Sums of squares for a spin-½ chain with XXZ, ZXX, XZ and ZX terms

Each site n ∈ ℤ has a spin ½, with Pauli matrices Xₙ, Yₙ, Zₙ, and

H = Σₙ [XₙXₙ₊₁Zₙ₊₂ + ZₙXₙ₊₁Xₙ₊₂ − 0.5 (XₙZₙ₊₁ + ZₙXₙ₊₁)].

Bound the ground-state energy per site, e, by writing H as a constant plus squares.

Bounds are rounded outwards (lower ones down, upper ones up), but values after ≈ are rounded to the nearest. Gaps come from the printed numbers.

Term by term, e ≥ −3. Anticommuting terms do better, with a term shared among its translates where that helps: (0.5X₁X₂Z₃ − 0.5X₁Z₂ + 0.5X₂X₃Z₄)² = 0.75 and (0.5Z₁X₂X₃ + 0.5Z₂X₃X₄ − 0.5Z₃X₄)² = 0.75, so e ≥ −√0.75 − √0.75 ≥ −1.733.

A square A†A has a nonnegative mean, and a Pauli string's lies in [−1, 1]. Write ≃ for equality once summed over translates.
A = 8 + 2X₃ − 3Z₂X₃ − 2Z₃X₄ + 4Z₁X₂X₃ + 4Z₃X₄X₅ has A†A = 113 − 12Z₂ + 32X₃ − 16X₅ + 16Z₁X₂ − 48Z₂X₃ − 32Z₃X₄ + 64Z₁X₂X₃ + 64Z₃X₄X₅ ≃ 113 + 16X₁ − 12Z₁ − 64Z₁X₂ + 128Z₁X₂X₃.
B = 6 − iY₁Z₂ − 2X₂Z₃ + 2iY₂Z₃ − X₃Z₄ + 3X₁X₂Z₃ + 3X₂X₃Z₄ + 2X₃X₄Z₅ has B†B = 68 − 12X₁ − 6X₂ + 8Z₂ − 12X₁Z₂ − 24X₂Z₃ − 12X₃Z₄ + 36X₁X₂Z₃ + 4Y₁Y₂Z₃ + 36X₂X₃Z₄ − 4Y₂Y₃Z₄ + 24X₃X₄Z₅ − 6Y₁Y₂X₃Z₄ + 8Y₂Y₃X₄Z₅ ≃ 68 − 18X₁ + 8Z₁ − 48X₁Z₂ + 96X₁X₂Z₃ + 2Y₁Y₂X₃Z₄.
The summand of H is then ≃ (1/128) A†A + (1/96) B†B − 611/384 + (1/16) X₁ + (1/96) Z₁ − (1/48) Y₁Y₂X₃Z₄, so e ≥ −611/384 − 1/16 − 1/96 − 1/48 = −647/384 ≈ −1.6849.

Matrix-product states of bond dimension χ give e ≤ −1.444 (χ = 2), −1.476 (χ = 4) and −1.479 (χ = 8 to 32). From its unrounded means, the best has ⟨A†A⟩ = 12.6 and ⟨B†B⟩ = 6.3. With their weights these contribute 0.098 + 0.066 = 0.164 to its excess of about 0.206 over −647/384, and the leftover strings the rest. The best product state found has −1.250, which puts the correlation energy at about 0.229. Gaps to −1.479 below are fractions of that.

A semidefinite program finds the best squares built from all strings, of limited length, in a window of sites, with leftover terms of H bounded by their size:

most factors | most sites spanned | window | strings | e ≥ | gap | time
1 | 1 | 4 | 13 | −3 | 664% | 0.01 s
1 | 1 | 12 | 37 | −3 | 664% | 0.02 s
2 | 2 | 4 | 40 | −1.714 | 103% | 0.03 s
2 | 2 | 10 | 112 | −1.659 | 79% | 0.3 s
2 | 3 | 6 | 100 | −1.537 | 25% | 0.2 s
3 | 3 | 4 | 112 | −1.589 | 48% | 0.2 s
3 | 3 | 6 | 208 | −1.523 | 19% | 2 s
2 | 3 | 10 | 184 | −1.516 | 16% | 2 s

So −1.516 ≤ e ≤ −1.479. The lower bound comes from the row (2, 3, 10), by a separate certificate that is not printed. The row (2, 3, 6) falls from −1.537 to −1.589 when the squares may not use Xₙ anywhere, −1.555 without ZₙXₙ₊₂, −1.555 without XₙZₙ₊₂, −1.553 without XₙZₙ₊₁, −1.553 without ZₙXₙ₊₁, −1.545 without YₙXₙ₊₁, −1.545 without XₙYₙ₊₁ and −1.544 without XₙXₙ₊₁. Other strings, which it uses no more than these, were not tested.

uncertified mean | best row's optimum | trial state
XₙXₙ₊₁Zₙ₊₂ | −0.523 | −0.474
ZₙXₙ₊₁Xₙ₊₂ | −0.523 | −0.474
XₙZₙ₊₁ | 0.469 | 0.530
ZₙXₙ₊₁ | 0.469 | 0.530
Xₙ | −0.568 | −0.695
Zₙ | −0.317 | −0.446
YₙYₙ₊₁Xₙ₊₂Zₙ₊₃ | 0.168 | 0.203